Weighted cluster bounds for the Kondo lattice model on the triangular tube at n = 5/6

Spin-½ electrons move on an infinite one-dimensional lattice with sites A, B and C in each cell. Each site i also has a localized spin ½, labelled i′. Each cell's bonds, with the far end's cell offset in brackets, are of two types:
  α (legs): A–A(1), B–B(1), C–C(1)
  β (rungs): A–B, A–C, B–C
Each site has four bonds.

  H = −Σ_bonds t T_ij + Σ_sites J_K S_i·S_i′,

with T_ij = Σ_σ (c†_iσ c_jσ + h.c.), n_i = n_i↑ + n_i↓ and S_i the spin at i. Here t = 1 and J_K = 6. There are n = 5/6 electrons per site, or 5/2 per cell, and e is the ground-state energy per site. How well do clusters of 2 to 5 sites, and stars, bound e from below?

Bounds are rounded outwards (lower ones down, upper ones up), and levels are rounded down unless marked “about”. Unless stated otherwise, gaps and percentages come from the printed numbers.

Single bonds. Sharing each site's terms equally among its bonds writes H − μ Σ n_i, with μ = −3.5, as a sum of two-site operators h.
  α, 3 per cell: h = −T_12 + 1.5(S_1·S_1′ + S_2·S_2′) + 0.875(n_1 + n_2). With N = 0 to 4 electrons the lowest levels are 0, 0.5 − 0.25√37 ≥ −1.0207, −1.0211, 2.25 − 0.25√37 ≥ 0.7293 and 3.5.
  β, 3 per cell: the same h as α.
A cell has ⟨Σ n_i⟩ = 2.5, so e ≥ [3 × (−1.0211) + 3 × (−1.0211) − 3.5 × 2.5]/3 ≥ −4.9589.

Stars. Give each site its own terms, with μ = −2.5, and half of each of its bonds. Its neighbours then enter through a single orbital 2, with hopping ½√(Σt²).
  Σt² = 4 × 1², so h = −T_12 + 6 S_1·S_1′ + 2.5 n_1, with lowest levels 0, −1 − √2 ≥ −2.4143, −2.3271, 1.5 − 0.5√53 ≥ −2.1401 and 5 for N = 0 to 4.
So e ≥ [3 × (−2.4143) − 2.5 × 2.5]/3 ≥ −4.4977.

Upper bounds come from trial states. Uncorrelated sites, filled at random so as to minimize just the on-site terms, have energy −3.75. A Fermi sea among frozen local spins (hardly any net spin) gives e ≤ −2.1651. Matrix-product states of bond dimension 16, 40 and 100 give e ≤ −4.0996, −4.1554 and −4.1706. A gap is the distance from a lower bound to −4.1706, relative to the energy −3.75 + 4.1706 = 0.4206 gained over the uncorrelated sites.

Anderson's clusters. Averaging a ground state over the lattice's symmetries keeps its energy and gives equivalent terms equal means. All sites are equivalent. So if a cluster operator h has the same total coefficient, for each type of term, as one cell of H − μ Σ n_i, then 3e − 2.5μ = ⟨h⟩, which is at least the lowest level λ of h over all sectors of particle number and Sᶻ. Each bound has its own best μ, and a cluster's means refer to a mixture of the lowest states of h with the right density. The table gives the lower bound on e when each total is shared equally, and when the shares are optimized. Sites are named by position, so B1 is site B of cell 1.
row | sites | shape | bonds | largest sector | equal weights | optimized | gap | seconds
(a) | A0 B0 A1 | path | 1α 1β | 56 | −4.7164 | −4.6295 | 109% | 0.1
(b) | A0 B0 C0 A1 | triangle, one dangling site | 1α 3β | 346 | −4.6216 | −4.4561 | 68% | 0.3
(c) | A0 B0 C0 A1 B1 | triangle, 4-ring | 2α 4β | 2252 | −4.4319 | −4.3777 | 49% | 2
(d) | A0 A1 B1 C1 A2 | triangle, two dangling sites | 2α 3β | 2252 | −4.5119 | −4.3445 | 41% | 1
At equal size, optimized (d) beats (c) despite having fewer bonds.

Number the sites as listed, from 1. Row (a) has bonds α 13, β 12. Its optimized weights, at μ = −3.03, round to
  h = −3 T_13 − 3 T_12 + 10.22 S_1·S_1′ + 3.89 S_2·S_2′ + 3.89 S_3·S_3′ + 4.59 n_1 + 2.25 n_2 + 2.25 n_3.
With 0, 1, 2, … electrons the lowest levels are about 0.00, −5.56, −6.311, −6.316, −1.22, 4.33, 18.18. The proved minimum gives e ≥ [−6.3156 − 3.03 × 2.5]/3 = −4.6302. A separate certificate, not shown, has less rounded coefficients, and its own minimum over all particle numbers gives −4.6295.

Row (b) has bonds α 14, β 12 13 23. Its optimized weights, at μ = −3.15, round to
  h = −3 T_14 − 2.54(T_12 + T_13)/2 − 0.46 T_23 + 9.32 S_1·S_1′ + 3.58(S_2·S_2′ + S_3·S_3′)/2 + 5.1 S_4·S_4′ + 4.39 n_1 + 2.01(n_2 + n_3)/2 + 3.05 n_4.
The levels are about 0.00, −4.62, −5.33, −5.494, −5.493, −3.24, −0.57, 6.23, 18.90. The proved minimum gives e ≥ [−5.4936 − 3.15 × 2.5]/3 = −4.4562. A separate certificate with less rounded coefficients gives −4.4561.

Row (c) has bonds α 14 25, β 12 13 23 45. Its optimized weights, at μ = −3.13, round to
  h = −3(T_14 + T_25)/2 − 1.06 T_12 − 1.24(T_13 + T_23)/2 − 0.7 T_45 + 9.58(S_1·S_1′ + S_2·S_2′)/2 + 1.37 S_3·S_3′ + 7.05(S_4·S_4′ + S_5·S_5′)/2 + 4.93(n_1 + n_2)/2 + 0.83 n_3 + 3.63(n_4 + n_5)/2.
The levels are about 0.00, −2.82, −4.54, −5.23, −5.312, −5.307, −3.41, 0.60, 5.23, 11.46, 18.78. The proved minimum gives e ≥ [−5.3121 − 3.13 × 2.5]/3 ≥ −4.3791. A separate certificate with less rounded coefficients gives −4.3777.

Row (d) has bonds α 12 25, β 23 24 34. In its certificate, at μ = −3.12, h is the sum over rows of the coefficient times the average of the operators.
operators | equal share | mean at equal shares (uncertified) | optimized coefficient, rounded
T_ij on β bonds, total −3:
  T_23, T_24 | 2/3 | 0.50 | −2.5
  T_34 | 1/3 | 0.42 | −0.5
S_i·S_i′, total 18:
  S_1·S_1′, S_5·S_5′ | 2/5 | −0.60 | 4.14
  S_2·S_2′ | 1/5 | −0.29 | 9.16
  S_3·S_3′, S_4·S_4′ | 2/5 | −0.65 | 4.7
n_i, total 9.36:
  n_1, n_5 | 2/5 | 0.84 | 2.33
  n_2 | 1/5 | 0.63 | 4.15
  n_3, n_4 | 2/5 | 0.93 | 2.88
The terms that leave no choice add −3(T_12 + T_25)/2.
The levels are about 0.00, −4.23, −4.78, −5.15, −5.233, −5.234, −2.50, 0.32, 3.44, 6.98, 18.72. The proved minimum gives e ≥ [−5.2340 − 3.12 × 2.5]/3 ≥ −4.3447. A separate certificate with less rounded coefficients gives −4.3445. Equal weights let ⟨S_2·S_2′⟩ exceed ⟨S_3·S_3′⟩ by 0.36, and the optimum brings both to about −0.58.

Reweighting (d) gains 0.1674, or 49% of its gap at equal weights. By the unrounded bounds of separate runs, reweighting only S_i·S_i′ gives 72% of that gain, only n_i gives 30% and only T_ij gives 1%. Reweighting all but S_i·S_i′ gives 30%, all but n_i gives 81% and all but T_ij gives 85%.

The gap 0.1739 of (d) splits among the terms of H by the difference of their uncertified means:
term | coefficient per site | mean in the bound | in the best trial state | part of the gap
T_ij on α bonds | −1 | 0.47339 | 0.30998 | 0.163
T_ij on β bonds | −1 | 0.37687 | 0.29097 | 0.086
S_i·S_i′ | 6 | −0.58237 | −0.59495 | −0.075

Result: −4.3445 ≤ e ≤ −4.1706, a gap of 41%. The lower bound comes from the separate certificate for row (d).